Local-energy lower bounds in the S sector of charges −1, −1, +4 with masses 3, 1, 2

Particles 1, 2 and 3 have charges −1, −1, +4 and masses 3, 1, 2, and move in continuous space. With ħ = 1,
H = p₁²/6 + p₂²/2 + p₃²/4 − 4/r₁ − 4/r₂ + 1/r₁₂,
where r₁ and r₂ are measured from particle 3 and p₃ = −p₁ − p₂.
The S sector has L = 0 and even parity. Its continuum starts at E∞ = −9.6, the 1s energy of the pair (1, 3), whose reduced mass is 1.2. Bound the bottom E₁ of its spectrum from below without knowing any higher level, with gaps relative to the binding energy B = E∞ − E₁.

Bounds and the final range are rounded outwards (lower ends down, upper ends up). Gaps come from the printed numbers.

Barta's inequality. Take φ = exp(−S), which needn't be normalizable. Writing ψ = φf gives ⟨H⟩ = ∫ |φ|² Σᵢ|∇ᵢf|²/(2mᵢ) + ⟨Hφ/φ⟩, so E₁ is at least the infimum of the local energy Hφ/φ = V + Σᵢ(ΔᵢS − |∇ᵢS|²)/(2mᵢ). The poles of the potential V cancel if S's slope in each distance is exactly that pair's reduced mass times its attraction, here 1.2 × 4, (2/3) × 4 and −0.75 × 1. That gives S₀ = 4.8r₁ + (8/3)r₂ − 0.75r₁₂ and, with θᵢ the angle at particle i,
Hφ/φ = −1837/120 + 1.2 cos θ₁ + 2 cos θ₂ − 6.4 cos θ₃.
This is least on a straight line, since a stationary triangle would need all three cosines' coefficients to share a strict sign. With particle 1, 2 or 3 in the middle it is −2509/120, −2701/120 or −137/24, so E₁ ≥ −2701/120. Dropping the repulsion and p₃² gives −32, which is worse. From above, 140 Hylleraas terms give E₁ ≤ −13.2900, which sets the scale B ≈ 3.690.

Cubic corrections. Take S = S₀ + P/(ℓ² + r₁² + r₂²) with ℓ = 0.9, where the cubic P leaves those slopes unchanged wherever two particles meet. Hφ/φ is concave in P, so the best P solves a convex problem. Its terms were dropped one at a time, always the one least missed on a sample of triangles. The table admits them in the reverse order, and gives the best bound so far:
term added | E₁ ≥ | gap/B
r₁₂² | −2701/120 | 2.5
r₁³ | −21.93 | 2.3
r₂³ | −18.08 | 1.3
r₂(r₁² − r₁₂²) | −17.14 | 1.0
r₁(r₂² − r₁₂²) | −17.13 | 1.0
[r₁r₂(r₁ + r₂ − r₁₂) + r₁₂(r₁² + r₂²)/2] | −17.05 | 1.0
r₁₂³ | −15.95 | 0.72
r₁² | −15.7 | 0.65
r₂² | −15.66 | 0.64
r₁₂(r₁² − r₂²) | −15.56 | 0.62
With all the terms, ℓ = 0.2 gives −16.76, ℓ = 0.4 gives −16.03 and ℓ = 2 gives −16.5.

Certificates. Clearing denominators turns Hφ/φ − E into a polynomial of degree 11, and its Bernstein coefficients are checked to be nonnegative on boxes of size and shape that cover all triangles, however large. With P's coefficients rounded, which can cost a little,
P = 1.5r₁₂² − 2r₁³ − 1.6r₂³ proves E₁ ≥ −18.34;
P = 1.4r₁₂² − 1.3r₁³ − 0.81r₂³ − 0.48r₂(r₁² − r₁₂²) proves E₁ ≥ −17.21;
P = 0.588r₁² + 0.132r₂² + 1.45r₁₂² − 2.19r₁³ − 1.41r₂³ − 0.8r₁₂³ − 0.901r₁(r₂² − r₁₂²) − 1.2r₂(r₁² − r₁₂²) + 1.36[r₁r₂(r₁ + r₂ − r₁₂) + r₁₂(r₁² + r₂²)/2] proves E₁ ≥ −15.68. On a few triangles, the local energy of S₀ compares as follows with that for the last P, whose three parts use the unrounded slopes:
r₁, r₂, r₁₂ | Hφ/φ for S₀ | S's three slopes | V | terms linear in S | quadratic term | Hφ/φ
0.3, 0.6, 0.3 | −20.9 | 4.75, 1.90, 0.289 | −16.67 | 19.31 | −16.77 | −14.13
0.3, 0.6, 0.6 | −14.9 | 4.65, 1.86, 0.937 | −18.3 | 18.2 | −15.1 | −15.2
0.3, 0.6, 0.9 | −5.7 | 4.61, 1.85, 1.24 | −18.889 | 16.639 | −12.375 | −14.625
0.3, 1.5, 1.8 | −5.7 | 4.83, 0.753, 1.12 | −15.4 | 14.2 | −11.8 | −13.0
0.6, 0.3, 0.3 | −22.5 | 3.75, 2.61, 0.246 | −16.67 | 19.62 | −15.55 | −12.60
0.9, 1.2, 1.5 | −13.0 | 3.60, 1.43, 1.13 | −7.1 | 4.4 | −9.9 | −12.6
1.5, 0.6, 1.2 | −19.0 | 2.32, 2.85, 0.872 | −8.5 | 9.3 | −10.8 | −10.0
1.8, 2.4, 3 | −13.0 | 3.49, 1.60, 0.713 | −3.6 | 2.0 | −8.8 | −10.4

What holds the cubic bound down at ℓ = 0.9. The dual optimum (uncertified) is a distribution over the triangles where Hφ/φ is least. Each row merges nearby triangles and shows the heaviest:
weight | r₁, r₂, r₁₂
48% | 0.406, 0.606, 0.850
16% | 0.213, 0.213, ≈ 0 (flat)
9% | 0.081, 0.446, 0.365 (flat)
9% | 0.109, 0.434, 0.325 (flat)
8% | infinitely large, as 1.00 : 1.00 : ≈ 0 (flat)
4% | 0.340, ≈ 0, 0.340 (flat)
6% | all others

Higher degrees. Take S = S₀ + P/(ℓ² + r₁² + r₂²)ⁿ, with P of degree 2n + 1 and ℓ from a coarse scan:
n | coefficients | ℓ | E₁ ≥ | gap/B | seconds
1 | 10 | 0.9 | −15.56 | 0.62 | 0.7
2 | 40 | 0.6 | −13.606 | 0.086 | 5
3 | 98 | 0.4 | −13.3413 | 0.014 | 40
So −13.3413 ≤ E₁ ≤ −13.2900. The binding energy lies between 3.6900 and 3.7413.